Weighted clusters for the spin-1 Heisenberg model on a 1/4-depleted square lattice, J = (0.5, 1)

Spins 1 sit on an infinite square lattice with 1/4 of its sites removed. Its 2D cell has six sites (A1, A2, B1, B2, C1, C2), and B1(0,−1) is B1 shifted by (0,−1) cells. Each cell's eight bonds form two symmetry classes:
class 1, J₁ = 0.5: A1–B1, A1–B2, A2–B1(0,−1), A2–B2(−1,−1) (making chains)
class 2, J₂ = 1: A1–C1, A1–C2, A2–C1, A2–C2 (making squares)
H = Σ J Sᵢ·Sⱼ counts each bond once, with ħ = 1. Bound the ground-state energy per site, e.

Bounds are rounded outwards (lower ones down, upper ones up). Gaps and percentages come from the printed numbers.

Let c₁, c₂ be the means of ⟨S·S⟩ over each class. Then e = (1/3)c₁ + (2/3)c₂. Adding angular momenta shows c₁ + 2c₂ ≥ −4 on a three-arm star (A1, B1, C1, C2). Multiplying by 1/3 gives e ≥ −1.3334.

Any state bounds e from above. These repeat a unit along the given cell vectors, perhaps with commuting or disjoint gates on top, so that interval arithmetic can evaluate them on the infinite lattice.
optimized unit | repeated by | e ≤
six unentangled spins | (1,0) (0,1) | −1 + 10⁻⁶
six spins with 8 commuting gates exp(−iθSᶻSᶻ), one a bond, in local axes | (1,0) (0,1) | −1.1903
one 10-site and one 8-site cluster | (2,1) (1,−1) | −1.2200
one 10-site and one 8-site cluster joined by four 3-site gates | (2,1) (1,−1) | −1.2421

For Anderson's cluster bound, spread one cell's total couplings, 2 for c₁ and 4 for c₂, over the matching terms in a cluster, to make an operator W. Averaged over its symmetry copies, ⟨W⟩ = 6e in the ground state, so e ≥ λ/6 for its lowest eigenvalue λ. The weights can be tuned, and other terms added with weights that cancel over equivalent places, since neither changes that average. These are six of 46 clusters tried with tuned weights, each the best trade-off of bound and simplicity in its size range, except V, picked as a weaker contrast:
I, a class-1 bond with two of its four neighbours: A1, B1, C1, C2
II, A1 with its four neighbours: A1, B1, B2, C1, C2
III, a class-2 square with three of its four neighbours: A1, C1, A2, C2, B1(0,−1), B1, B2(−1,−1)
IV, a class-2 square with its four neighbours: A1, C1, A2, C2, B1, B2, B1(0,−1), B2(−1,−1)
V, C1 with its two neighbours and five further sites: C1, A1, A2, C2, B1, B2(−1,−1), A2(0,1), A1(−1,−1)
VI, C1 with its two neighbours and seven further sites: C1, A1, A2, C2, B1, B2(−1,−1), B2, B1(0,−1), A2(0,1), A1(−1,−1)

The table has certified lower bounds on e, with the number of free weights in brackets. The gap is from a row's best bound to the best trial state's energy, relative to that energy's magnitude, 1.2421.
cluster | sites | bonds by class | equal weights | tuned weights | added pair terms | added four-site terms | gap | seconds
I | 4 | 1+2 | −1.3334 | −1.3334 (1) | −1.3334 (2) | none free | 7.4% | <0.1
II | 5 | 2+2 | −1.2771 | none free | none free | none free | 2.8% | <0.1
III | 7 | 3+4 | −1.2722 | −1.2625 (5) | −1.2532 (22) | −1.2531 (67) | 0.89% | 0.9
IV | 8 | 4+4 | −1.2513 | none free | none free | none free | 0.74% | <0.1
V | 8 | 4+4 | −1.3999 | −1.3136 (2) | −1.3136 (4) | none free | 5.8% | 0.7
VI | 10 | 6+4 | −1.3190 | −1.2513 (3) | −1.2513 (14) | not run | 0.74% | 21
The 7 sites of III beat the 8 of V by 0.0605.

Number the sites of IV from 1 to 8. Equal weights put 0.5 for c₁ on 1–5, 1–6, 3–7, 3–8; 1 for c₂ on 1–2, 1–4, 2–3, 3–4. For total Sᶻ = 2, 3, 4, 5, 6, W's lowest levels are −7.5073, −7.5073, −7.5073, −5.2641, −2.3619, and no other sector goes below the least of them. Interval Cholesky factorization proves W ≥ −7.5074, so e ≥ −1.2513.

So −1.2513 ≤ e ≤ −1.2421, which is 0.2421 to 0.2513 below the unentangled state's −1. Quantum Monte Carlo on 864 sites at temperature 1/20 gives an uncertified −1.2432 ± 0.0002, 88% of the way from the lower bound to the upper.
uncertified mean | optimum of cluster IV | best trial state | difference × coefficient in e
c₁ | −1.0918 | −1.0409 | 0.0170
c₂ | −1.3310 | −1.3427 | −0.0078
The last column adds up to 0.0092, which is cluster IV's gap.

Reusing cluster IV, without added terms, at other values of J₁ gives these bounds, beside its uncertified means:
J₁ | e ≥ | c₁ | c₂
−0.1 | −1.0154 | 0.43 | −1.48
0.1 | −1.0166 | −0.47 | −1.48
0.3 | −1.1156 | −0.92 | −1.40
0.7 | −1.4036 | −1.19 | −1.28
0.9 | −1.5659 | −1.25 | −1.23
1.3 | −1.9096 | −1.32 | −1.14
Used as a trial state at another J₁, the original ground state has energy e + ((2/3)c₁)(J₁ − 0.5), which can't be below that row's bound. Since e ≤ −1.2421, J₁ = 0.7 gives c₁ ≥ (−1.4036 + 1.2421)/(2/15) ≥ −1.212 and J₁ = 0.3 gives c₁ ≤ (−1.1156 + 1.2421)/(−2/15) ≤ −0.948.